Building the Kantorovich potential of three dipoles on 10 sites of a triangular lattice

A finite lattice model has three dipoles, at most one per site. Along two unit vectors at 60°, the sites are A (1,0), B (2,0), C (3,0), D (0,1), E (1,1), F (2,1), G (3,1), H (0,2), J (1,2), K (2,2):

   A B C
  D E F G
   H J K

The dipolar pair energy 200/r³ is rounded to w = 200, 38, 25, 11, 7 at squared distances r² = 1, 3, 4, 7, 9. The mean occupations are ρ = A 0.2, B 0.4, C 0.2, D 0.1, E 0.6, F 0.6, G 0.1, H 0.2, J 0.4, K 0.2. A plan is a mixture of configurations (lists of occupied sites) with these means, and V is the least mean repulsion of any plan. No quantum state with these occupations has less.

The pair energies are
    B   C   D   E   F   G   H   J   K
A 200  25 200 200  38  11  38  25  11
B     200  38 200 200  38  25  38  25
C          11  38 200 200  11  25  38
D             200  25   7 200  38  11
E                 200  25 200 200  38
F                     200  38 200 200
G                          11  38 200
H                             200  25
J                                 200

Given any potential u on the sites, call a configuration's repulsion minus its sum of u its net energy. If c is the lowest of the 120 net energies, averaging gives V ≥ c + Σ u_i ρ_i. Start from the potential of ρ less the one unit of charge nearest the site (its own first), rounded: u = A 109, B 233, C 109, D 71, E 318, F 318, G 71, H 109, J 233, K 109. The lowest are BDJ, BGJ, with c = 114 − 233 − 71 − 233 = −423, so V ≥ −423 + 669.4 = 246.4.

If every lowest configuration has at most k dipoles in a set S, but ρ(S) > k, raising u on S by δ gains δ(ρ(S) − k), until a fuller configuration ties. Each step scans many sets for an S with a large gain. It lists the configurations that are lowest, then one that ties with them soonest and its present net energy.
1. S = DEFG has ρ = 1.4 but gets 1 from BDJ, BGJ. BDF has 2 there, at 263 − 233 − 71 − 318 = −359, so δ = 64. Now u = (109, 233, 109, 135, 382, 382, 135, 109, 233, 109), c = −487, V ≥ 272.
2. S = ABCEFJ has ρ = 2.4 but gets 2 from BDF, BDJ, BEG, BGJ, DFJ, EGJ. AFJ has 3 there, at 263 − 109 − 382 − 233 = −461, so δ = 26. Now u = (135, 259, 135, 135, 408, 408, 135, 109, 259, 109), c = −539, V ≥ 282.4.
3. S = BEFHJK has ρ = 2.4 but gets 2 from AFJ, BDF, BDJ, BEG, BGJ, CEJ, DFJ, EGJ. BEK has 3 there, at 263 − 259 − 408 − 109 = −513, so δ = 26. Now u = (135, 285, 135, 135, 434, 434, 135, 135, 285, 135), c = −591, V ≥ 292.8.
4. S = EF has ρ = 1.2 but gets at most 1 from AFJ, BDF, BDJ, BEG, BEK, BFH, BGJ, CEJ, DFJ, EGJ. DEF has 2 there, at 425 − 135 − 434 − 434 = −578, so δ = 13. Now u = (135, 285, 135, 135, 447, 447, 135, 135, 285, 135), c = −604, V ≥ 295.4.

The lowest configurations can now be mixed into ρ, and such a plan attains the bound:
probability | configuration | repulsion | sum of u
0.2 | AFJ | 38 + 25 + 200 = 263 | 867
0.2 | BEK | 200 + 25 + 38 = 263 | 867
0.2 | BFH | 200 + 25 + 38 = 263 | 867
0.2 | CEJ | 38 + 25 + 200 = 263 | 867
0.1 | DEF | 200 + 25 + 200 = 425 | 1029
0.1 | EFG | 200 + 25 + 200 = 425 | 1029
Hence V = 0.2·263 + 0.2·263 + 0.2·263 + 0.2·263 + 0.1·425 + 0.1·425 = 295.4, which is 216.87 below the mean field, Σ_{i<j} w_ij ρ_i ρ_j = 512.27. Relative to that 216.87, the gap was 23% initially, 11% after step 1, 6.0% after step 2 and 1.2% after step 3.

Other starting points would have given:
trial potential | u, rounded | lowest | V ≥ | gap
zero | 0, 0, 0, 0, 0, 0, 0, 0, 0, 0 | AGH, CDK | 60 | 109%
the Hartree potential Σ_{j≠i} w_ij ρ_j | 269, 353, 269, 251, 398, 398, 251, 269, 353, 269 | BDJ, BGJ | 182.4 | 52%
the Fermi–Amaldi potential, 2/3 of Σ_{j≠i} w_ij ρ_j | 179, 235, 179, 167, 265, 265, 167, 179, 235, 179 | BDJ, BGJ | 159.6 | 63%